Local-energy lower bounds in the ¹S sector of charges −1, −1, +3 with masses 1, 1, 0.5

Particles 1, 2 and 3 have charges −1, −1, +3 and masses 1, 1, 0.5, and move in continuous space. The first two are identical, with spin ½. With ħ = 1,
H = p₁²/2 + p₂²/2 + p₃² − 3/r₁ − 3/r₂ + 1/r₁₂,
where r₁ and r₂ are measured from particle 3 and p₃ = −p₁ − p₂.
The ¹S sector has L = 0, even parity and symmetry in the positions of 1 and 2. Its continuum starts at E∞ = −1.5, the 1s energy of the pair (1, 3), whose reduced mass is 1/3. Bound the bottom E₁ of its spectrum from below without knowing any higher level, with gaps relative to the binding energy B = E∞ − E₁.

Bounds and the final range are rounded outwards (lower ends down, upper ends up). Gaps come from the printed numbers.

Barta's inequality. Take φ = exp(−S), which needn't be normalizable. Writing ψ = φf gives ⟨H⟩ = ∫ |φ|² Σᵢ|∇ᵢf|²/(2mᵢ) + ⟨Hφ/φ⟩, so E₁ is at least the infimum of the local energy Hφ/φ = V + Σᵢ(ΔᵢS − |∇ᵢS|²)/(2mᵢ). The poles of the potential V cancel if S's slope in each distance is exactly that pair's reduced mass times its attraction, here (1/3) × 3 and −0.5 × 1. That gives S₀ = r₁ + r₂ − 0.5r₁₂ and, with θᵢ the angle at particle i,
Hφ/φ = −3.25 + 0.5 cos θ₁ + 0.5 cos θ₂ − 2 cos θ₃.
This is least on a straight line, since a stationary triangle would need all three cosines' coefficients to share a strict sign. With particle 1, 2 or 3 in the middle it is −5.25, −5.25 or −0.25, so E₁ ≥ −5.25. Dropping the repulsion and p₃² gives −9, which is worse. From above, 154 Hylleraas terms give E₁ ≤ −2.57977, which sets the scale B ≈ 1.080.

Cubic corrections. Take S = S₀ + P/(ℓ² + r₁² + r₂²) with ℓ = 2, where the cubic P leaves those slopes unchanged wherever two particles meet. Hφ/φ is concave in P, so the best P solves a convex problem. Its terms were dropped one at a time, always the one least missed on a sample of triangles. The table admits them in the reverse order, and gives the best bound so far:
term added | E₁ ≥ | gap/B
r₁₂² | −5.25 | 2.5
(r₁³ + r₂³) | −4.31 | 1.6
(r₁ + r₂)(r₁r₂ − r₁₂²) | −4.13 | 1.4
[r₁r₂(r₁ + r₂ − r₁₂) + r₁₂(r₁² + r₂²)/2] | −4.04 | 1.4
r₁₂³ | −3.527 | 0.88
(r₁² + r₂²) | −3.415 | 0.77
With all the terms, ℓ = 0.7 gives −3.83, ℓ = 5 gives −3.7 and ℓ = 10 gives −4.24.

Certificates. Clearing denominators turns Hφ/φ − E into a polynomial of degree 11, and its Bernstein coefficients are checked to be nonnegative on boxes of size and shape that cover all triangles, however large. With P's coefficients rounded, which can cost a little,
P = 1.2r₁₂² − 0.35(r₁³ + r₂³) proves E₁ ≥ −4.34;
P = 1.4r₁₂² − 0.63(r₁³ + r₂³) − 0.44r₁₂³ − 0.61(r₁ + r₂)(r₁r₂ − r₁₂²) + 0.85[r₁r₂(r₁ + r₂ − r₁₂) + r₁₂(r₁² + r₂²)/2] proves E₁ ≥ −3.565;
P = 0.41(r₁² + r₂²) + 1.3r₁₂² − 0.6(r₁³ + r₂³) − 0.37r₁₂³ − 0.53(r₁ + r₂)(r₁r₂ − r₁₂²) + 0.72[r₁r₂(r₁ + r₂ − r₁₂) + r₁₂(r₁² + r₂²)/2] proves E₁ ≥ −3.436. On a few triangles, the local energy of S₀ compares as follows with that for the last P, whose three parts use the unrounded slopes:
r₁, r₂, r₁₂ | Hφ/φ for S₀ | S's three slopes | V | terms linear in S | quadratic term | Hφ/φ
0.7, 1.4, 2.1 | −0.25 | 1.03, 0.750, 0.340 | −5.952 | 5.425 | −1.603 | −2.130
0.7, 3.5, 2.8 | −5.25 | 1.04, 0.284, 0.328 | −4.79 | 5.00 | −2.21 | −2.00
1.4, 2.1, 2.8 | −1.97 | 0.847, 0.516, 0.382 | −3.214 | 1.845 | −1.796 | −3.165
1.4, 7, 7 | −2.91 | 1.09, 0.268, 0.181 | −2.43 | 2.47 | −2.06 | −2.02
2.8, 3.5, 0.7 | −5.25 | 0.918, 0.647, −0.246 | −0.50 | 0.99 | −3.20 | −2.71
4.2, 5.6, 7 | −2.55 | 0.774, 0.437, 0.202 | −1.11 | 0.48 | −1.39 | −2.02

What holds the cubic bound down at ℓ = 2. The dual optimum (uncertified) is a distribution over the triangles where Hφ/φ is least, here with r₁ ≤ r₂. Each row merges nearby triangles and shows the heaviest:
weight | r₁, r₂, r₁₂
45% | 1.40, 1.40, 2.25
22% | 0.783, 0.783, ≈ 0 (flat)
17% | infinitely large, as 1.00 : 1.00 : ≈ 0 (flat)
12% | ≈ 0, 1.29, 1.29 (flat)
4% | infinitely large, as ≈ 0 : 1.00 : 1.00 (flat)
< 1% | all others

Higher degrees. Take S = S₀ + P/(ℓ² + r₁² + r₂²)ⁿ, with P of degree 2n + 1 and ℓ from a coarse scan:
n | coefficients | ℓ | E₁ ≥ | gap/B | seconds
1 | 6 | 2 | −3.415 | 0.77 | 0.3
2 | 23 | 2 | −2.701 | 0.11 | 0.9
3 | 55 | 2 | −2.6034 | 0.022 | 4
4 | 106 | 2 | −2.58473 | 0.0046 | 20
So −2.58473 ≤ E₁ ≤ −2.57977. The binding energy lies between 1.07977 and 1.08473.